Anisotropic two-photon Rabi model: second level of a sector

A doublet (σz = ±1, σ₊ = σ₋† = |↑⟩⟨↓|) couples to an untruncated oscillator a. In units of a's quantum,
H = a†a + 0.25σz + 0.4(a²σ₊ + a†²σ₋) + 0.2(a†²σ₊ + a²σ₋).
Enclose the second-lowest eigenvalue E among the states that H connects to |1,↓⟩ (one quantum).

Bounds are rounded outwards (lower ones down, upper ones up). Gaps and percentage errors come from the printed numbers.

a²σ₊ annihilates |1,↓⟩, and a†²σ₊ and a†²σ₋ alternately generate |1,↓⟩, |3,↑⟩, |5,↓⟩, |7,↑⟩, |9,↓⟩, …. In this chain d(n) = ⟨n|H|n⟩ and β(n) = ⟨n−1|H|n⟩², counting sites from 0.
|4j+1,↓⟩: d(2j) = (4j+1) − 0.25 = 4j + 0.75, β(2j) = 0.16(4j+1)(4j).
|4j+3,↑⟩: d(2j+1) = (4j+3) + 0.25 = 4j + 3.25, β(2j+1) = 0.04(4j+3)(4j+2).
Thus d = 0.75, 3.25, 4.75, 7.25, 8.75, 11.25, 12.75, 15.25, … and β = 0, 0.24, 3.2, 1.68, 11.52, 4.4, 24.96, 8.4, ….

For any weight q > 0, a link can lower the energy by at most qψ(n)² + (β/q)ψ(n−1)², by a completed square. So H ≥ diag R, with R(n) = d(n) − q(n) − β(n+1)/q(n+1) and q(0) = 0. For the tail, q(2j) = 0.64(4j+1) and q(2j+1) = 0.5(4j+3) give, for n ≥ 1,
R(2j) = 4j + 0.75 − 0.64(4j+1) − 0.08(4j+2) = 1.12j − 0.05,
R(2j+1) = 4j + 3.25 − 0.5(4j+3) − 0.25(4j+4) = j + 0.75.
Beyond site 7, R(n) ≥ R(8) = 4.43 ≥ x = 2.009, so there the pivots of H − x, eliminated inwards by p(n) = d(n) − x − β(n+1)/p(n+1), are at least q(n). From q(8) = 10.88, rounding down:
p(7): 13.241 − 43.52/10.88 → 9.241
p(6): 10.741 − 8.4/9.241 → 9.832
p(5): 9.241 − 24.96/9.832 → 6.702
p(4): 6.741 − 4.4/6.702 → 6.084
p(3): 5.241 − 11.52/6.084 → 3.347
p(2): 2.741 − 1.68/3.347 → 2.239
p(1): 1.241 − 3.2/2.239 → −0.189
p(0): −1.259 + 0.24/0.189 → 0.01
With one negative pivot, Sylvester's law of inertia allows at most one level below x, so E ≥ 2.009.

Cutting the chain after site 7 can only raise each level (Ritz). At x = 2.012, rounding up:
p(7): 13.238 → 13.238
p(6): 10.738 − 8.4/13.238 → 10.104
p(5): 9.238 − 24.96/10.104 → 6.768
p(4): 6.738 − 4.4/6.768 → 6.088
p(3): 5.238 − 11.52/6.088 → 3.346
p(2): 2.738 − 1.68/3.346 → 2.236
p(1): 1.238 − 3.2/2.236 → −0.193
p(0): −1.262 + 0.24/0.193 → −0.018
Two are negative, so E < 2.012.

Likewise, with more digits and enough sites to converge, for levels 1 to 3:
level | uncoupled | lower | upper
1 | 0.75 | 0.6161 | 0.6162
2 | 3.25 | 2.0103 | 2.0104
3 | 4.75 | 3.9171 | 3.9172
Levels 1 and 2 stay at least 1.39 apart.

Levels 1 to 3 have the mean spacing D ≈ 1.65. Each row is a separate certificate, whose pivots keep more digits than the worked ones.
last site kept | lower (pivots) | upper (chain cut there) | gap/D | time
1 | 1.07 (tail) | 3.35 | 1.4 | 3 ms
2 | 1.75 (tail) | 2.18 | 0.26 | 3 ms
4 | 2.007 | 2.020 | 0.0079 | 3 ms
6 | 2.01022 | 2.01063 | 2.5e-4 | 3 ms
9 | 2.0103408 | 2.0103433 | 1.5e-6 | 3 ms
11 | 2.010341565 | 2.010341612 | 2.8e-8 | 3 ms
(tail): set by the least R further out.

The uncertified eigenvector's largest weights are 52.1% on |3,↑⟩, 33.3% on |5,↓⟩ and 7.9% on |1,↓⟩, with ⟨a†a⟩ ≈ 3.82 and ⟨σz⟩ ≈ 0.145. Second-order perturbation theory about site 1 gives 3.25 + 0.24/2.5 − 3.2/1.5 ≈ 1.213, which is too low by 48% of D.